3 to 40 fermions held together by a logarithmic potential in two dimensions

N identical fermions move in the two-dimensional continuum at zero total momentum, with H = Σpᵢ²/2m + Σv(rᵢⱼ) over all pairs and v(r) = ln r. Units are ħ = m = 1. They have two spin states. Bound the bottom E of the spectrum when these hold 2 + 1, 5 + 5, 9 + 8 or 20 + 20 particles.

Bounds are rounded outwards (lower ones down, upper ones up), with each boson energy in the summary rounded up. Gaps come from the printed numbers.

Pairs. At zero total momentum H is the sum over pairs of ap² + v with a = 2/N (Hall–Post), so an even pair is above that operator's lowest even level, and an odd pair above its lowest odd one. Even pairs outnumber odd ones by at most Σ(column − row) over the Young diagram whose columns are the spin populations.
Stars. H is also half the sum, over each choice of a central particle, of the others moving independently around it in ap² + v with a = 1/(N − 1) (Lévy-Leblond). They must fill its levels by Pauli's rule. Let Fₙ be the sum of the lowest n states; labels such as 1p count the levels within a partial wave. A spin state with n particles then contributes [(N − n)Fₙ + nFₙ₋₁]/2.
Upper bounds come from determinants of oscillator orbitals, the lowest being exp(−r²/2s), filled in the order x, y, xx, xy, …. With Q quanta, their internal kinetic energy is (Q + (N − 1))/2s, and their potential energy is a sum of Talmi integrals Iₖ, the means of v in the densities r²ᵏ exp(−r²/2s). As v is concave in r², any tangent α + λr² lies above it, and that solvable problem bounds E from the same side (envelope theory).

N = 2 + 1. At a = 2/3 the even and odd levels are at least 0.323 and 1.183. The diagram gives 0, so on average at least 1.5 of the 3 pairs are odd, and E ≥ 1.5 × 0.323 + 1.5 × 1.183 ≥ 2.259. At a = 1/2 the lowest states are at or above 0.179 (1s) and 1.039 (1p ×2), so E ≥ 0.5 F₂ + 2 F₁ = 0.5 × 1.218 + 2 × 0.179 ≥ 0.967. The determinant has Q = 1 and ⟨H⟩ = 1.5/s + (3/2)I₀ + (3/2)I₁. At s = 1, I₀, I₁, … ≈ 0.05797, 0.5580, so ⟨H⟩ ≈ 1.500 + 0.924 and E ≤ 2.424. The tangent at r = 1.73 has α ≈ 0.048121 and λ ≈ 0.16706, so E ≤ 3α + 3√(6λ) ≤ 3.148.

N = 5 + 5. At a = 1/5 the even and odd levels are at least −0.2783 and 0.5814. The diagram gives −15, so at least 30 of the 45 pairs are odd, and E ≥ 15 × (−0.2783) + 30 × 0.5814 ≥ 13.26. At a = 1/9 the lowest states are at or above −0.5722 (1s), 0.2875 (1p ×2), 0.5626 (2s) and 0.7457 (1d ×2), so E ≥ 5 F₅ + 5 F₄ = 5 × 1.3111 + 5 × 0.5654 ≥ 9.38. The determinant has Q = 12 and ⟨H⟩ = 10.5/s + (681/64)I₀ + (399/16)I₁ − (117/32)I₂ + (159/16)I₃ + (201/64)I₄. At s = 0.467, I₀, I₁, … ≈ −0.32275, 0.17725, 0.42725, 0.59392, 0.71892, so ⟨H⟩ ≈ 22.484 + 7.584 and E ≤ 30.07. The tangent at r = 1.48 has α ≈ −0.1080 and λ ≈ 0.2283, so E ≤ 45α + 21√(20λ) ≤ 40.02.

N = 9 + 8. At a = 2/17 the even and odd levels are at least −0.5436 and 0.3161. The diagram gives −56, so at least 96 of the 136 pairs are odd, and E ≥ 40 × (−0.5436) + 96 × 0.3161 ≥ 8.60. At a = 1/16 the lowest states are at or above −0.8598 (1s), −0.0002 (1p ×2), 0.2749 (2s), 0.4580 (1d ×2), 0.6231 (2p ×2) and 0.7715 (1f ×2), so E ≥ 4 F₉ + 9 F₈ + 4 F₇ = 4 × 2.3484 + 9 × 1.5769 + 4 × 0.9538 ≥ 27.40. The determinant has Q = 31 and ⟨H⟩ = 23.5/s + ⟨V⟩. At s = 0.346, ⟨H⟩ ≈ 67.919 + 17.602 and E ≤ 85.53. The tangent at r = 1.43 has α ≈ −0.1423 and λ ≈ 0.2445, so E ≤ 136α + 47√(34λ) ≤ 116.16.

N = 20 + 20. At a = 1/20 the even and odd levels are at least −0.9714 and −0.1117. The diagram gives −360, so at least 570 of the 780 pairs are odd, and E ≥ 210 × (−0.9714) + 570 × (−0.1117) ≥ −267.7. At a = 1/39 the lowest states are at or above −1.3053 (1s), −0.4456 (1p ×2), −0.1706 (2s), 0.0125 (1d ×2), 0.1776 (2p ×2), 0.3260 (1f ×2), 0.3454 (3s), 0.4440 (2d ×2), 0.5625 (3p ×2), 0.5644 (1g ×2), 0.6563 (2f ×2) and 0.6836 (4s), so E ≥ 20 F₂₀ + 20 F₁₉ = 20 × 4.1485 + 20 × 3.4649 ≥ 152.2. The determinant has Q = 130 and ⟨H⟩ = 84.5/s + ⟨V⟩. At s = 0.217, ⟨H⟩ ≈ 389.4 + 63.9 and E ≤ 453.3. The tangent at r = 1.37 has α ≈ −0.1852 and λ ≈ 0.2664, so E ≤ 780α + 169√(80λ) ≤ 635.8.

Summary. The first bound puts every pair in the even level. The gap is between the best lower bound and the upper one, relative to the trial state's kinetic energy.
N | no Pauli rule | parity | stars | upper bound | gap
2 + 1 | 0.969 | 2.259 | 0.967 | 2.424 | 11% (parity)
5 + 5 | −12.53 | 13.26 | 9.38 | 30.07 | 75% (parity)
9 + 8 | −73.93 | 8.60 | 27.40 | 85.53 | 86% (stars)
20 + 20 | −757.7 | −267.7 | 152.2 | 453.3 | 77% (stars)
Subtracting the energy of a Gaussian state of as many bosons proves that antisymmetry costs at least 2.259 − 1.066 = 1.193 for N = 3, 13.26 + 11.10 = 24.36 for N = 10, 27.40 + 69.64 = 97.04 for N = 17 and 152.2 + 733.1 = 885.3 for N = 40.